A wire network of nine cells at flux 1/2 per square

· 1 1 2 ·
3 4 1 1 5
6 4 4 7 ·
8 8 · 9 ·

Equal digits mark the unit squares of one cell, and thin wires follow the cells' outlines. With f = 1/2 flux quanta per square, bound the lowest eigenvalue λ of (−i d/ds − a)², where a is the vector potential along a wire and junctions are Kirchhoff. In a superconductor, λ sets the Little–Parks shift of Tc.

Bounds are rounded outwards (lower ones down, upper ones up). Percentages come from the printed bounds.

From the picture's lower left corner, the junctions are at A(3, 4), B(1, 3), C(4, 3), D(0, 2), E(1, 2), F(3, 2), G(4, 2), H(0, 1), I(1, 1), J(2, 1), K(3, 1), L(4, 1). A ring of length P whose flux is δ from an integer costs at least (2πδ/P)². Share out each wire's kinetic energy among rings:

cells enclosed | wires | P | flux | level | share | share×level ≥
2 | AC AC′ | 4 | 1/2 | π²/16 | 1/6 | 0.1028
3 | BD BE DE | 4 | 1/2 | π²/16 | 1/6 | 0.1028
4 | BE BF EI FK IJ JK | 8 | 3/2 | π²/64 | 1/6 | 0.0257
5 | CG CG′ | 4 | 1/2 | π²/16 | 1/6 | 0.1028
6 | DE DH EI HI | 4 | 1/2 | π²/16 | 1/6 | 0.1028
7 | FG FK GL KL | 4 | 1/2 | π²/16 | 1/6 | 0.1028
9 | KL KL′ | 4 | 1/2 | π²/16 | 1/6 | 0.1028
1, 2 | AB AC BF CG FG | 10 | 5/2 | π²/100 | 1/2 | 0.0493
1, 4 | AB AC′ BE CG EI FG FK IJ JK | 12 | 7/2 | π²/144 | 1/3 | 0.0228
6, 8 | DE DH EI HJ IJ | 8 | 3/2 | π²/64 | 1/3 | 0.0514
3, 4, 6, 8 | BD BF DH FK HJ JK | 12 | 7/2 | π²/144 | 1/3 | 0.0228
1, 2, 4, 5, 6, 7, 8 | AB AC BE CG′ DE DH GL HJ JK KL | 18 | 13/2 | π²/324 | 1/6 | 0.0050

No wire's shares may exceed 1 in all, and each wire collects share×level from every ring through it. The phase θ is for later.

wire | cells beside it | ℓ | θ = 2πf∫x dy | share used | cost per probability
AB | 1 | 3 | −π | 1 | 0.0493 + 0.0228 + 0.0050 = 0.0771
AC | 2 | 2 | −4π | 5/6 | 0.1028 + 0.0493 + 0.0050 = 0.1571
AC′ | 1, 2 | 2 | −3π | 1/2 | 0.1028 + 0.0228 = 0.1256
BD | 3 | 2 | 0 | 1/2 | 0.1028 + 0.0228 = 0.1256
BE | 3, 4 | 1 | −π | 5/6 | 0.1028 + 0.0257 + 0.0228 + 0.0050 = 0.1563
BF | 1, 4 | 3 | −2π | 1 | 0.0257 + 0.0493 + 0.0228 = 0.0978
CG | 1, 5 | 1 | −4π | 1 | 0.1028 + 0.0493 + 0.0228 = 0.1749
CG′ | 5 | 3 | −5π | 1/3 | 0.1028 + 0.0050 = 0.1078
DE | 3, 6 | 1 | 0 | 5/6 | 0.1028 + 0.1028 + 0.0514 + 0.0050 = 0.2620
DH | 6 | 1 | 0 | 1 | 0.1028 + 0.0514 + 0.0228 + 0.0050 = 0.1820
EI | 4, 6 | 1 | −π | 1 | 0.0257 + 0.1028 + 0.0228 + 0.0514 = 0.2027
FG | 1, 7 | 1 | 0 | 1 | 0.1028 + 0.0493 + 0.0228 = 0.1749
FK | 4, 7 | 1 | −3π | 1 | 0.0257 + 0.1028 + 0.0228 + 0.0228 = 0.1741
GL | 7 | 1 | −4π | 1/3 | 0.1028 + 0.0050 = 0.1078
HI | 6, 8 | 1 | 0 | 1/6 | 0.1028
HJ | 8 | 4 | 2π | 5/6 | 0.0514 + 0.0228 + 0.0050 = 0.0792
IJ | 4, 8 | 1 | 0 | 5/6 | 0.0257 + 0.0228 + 0.0514 = 0.0999
JK | 4 | 1 | 0 | 1 | 0.0257 + 0.0228 + 0.0228 + 0.0050 = 0.0763
KL | 7, 9 | 1 | 0 | 1/2 | 0.1028 + 0.1028 + 0.0050 = 0.2106
KL′ | 9 | 3 | π | 1/6 | 0.1028

The cheapest wire bounds the whole, so λ ≥ 0.0763, set by JK. From above, London's trial state has constant modulus. If its phase winds (2, 0, 1, 2, 1, 0, 0, 1, 1) times around the cells, its loop currents 2πj obey Kirchhoff's equations, with lengths as resistances and winding − flux as the source:

10j₁ − 2j₂ − 3j₄ − j₅ − j₇ = 2 − 2
−2j₁ + 4j₂ = −1/2
4j₃ − j₄ − j₆ = 1 − 1/2
−3j₁ − j₃ + 8j₄ − j₆ − j₇ − j₈ = 2 − 3/2
−j₁ + 4j₅ = 1 − 1/2
−j₃ − j₄ + 4j₆ − j₈ = −1/2
−j₁ − j₄ + 4j₇ − j₉ = −1/2
−j₄ − j₆ + 6j₈ = 1 − 1
−j₇ + 4j₉ = 1 − 1/2

Thus j ≈ (−0.0062, −0.1281, 0.1172, 0.0528, 0.1234, −0.0838, −0.0876, −0.0052, 0.1031), and Σj×(right side) ≈ 0.3480. Times 4π², over the total length 34, this gives λ ≤ 0.4041. The windings (2, 0, 0, 2, 1, 1, 0, 1, 1) give the next-lowest value, 0.4103.

Solving on each wire gives an exact count. The levels below k² number Σ⌊kℓ/π⌋ plus the negative pivots of the Hermitian matrix with diagonal Σ cot kℓ and off-diagonals −Σexp(iθ)/sin kℓ.

Here every kℓ is below π, so only the pivots count.

k | pivots, A to L | count
0.4444 | 1.87, 2.83, 3.97, 4.43, 4.03, 3.89, 4.73, 2.65, 3.45, 0.849, 0.267, 0.012 | 0
0.4445 | 1.87, 2.83, 3.96, 4.42, 4.02, 3.89, 4.73, 2.65, 3.45, 0.846, 0.254, −0.164 | 1

The count gives 0.197491 ≤ λ ≤ 0.197581. The rings reach 39% of that upper bound, and London's exceeds it by 105%.

The three methods at this and other fields:

flux f | rings' bound, best shares | λ | London's bound | windings
1/16 | 0.0267 | 0.0537 to 0.0538 | 0.0613 | (0, 0, 0, 0, 0, 0, 0, 0, 0)
1/8 | 0.0385 | 0.0833 to 0.0834 | 0.108 | (1, 0, 0, 0, 0, 0, 0, 0, 0)
3/16 | 0.0520 | 0.102 to 0.103 | 0.120 | (1, 0, 0, 1, 0, 0, 0, 0, 0)
1/4 | 0.0594 | 0.154 to 0.155 | 0.179 | (1, 0, 0, 1, 0, 0, 0, 1, 0)
3/8 | 0.0651 | 0.212 to 0.213 | 0.329 | (2, 0, 1, 1, 0, 0, 0, 1, 0)
1/2 | 0.0790 | 0.197491 to 0.197581 | 0.405 | (2, 0, 1, 2, 1, 0, 0, 1, 1)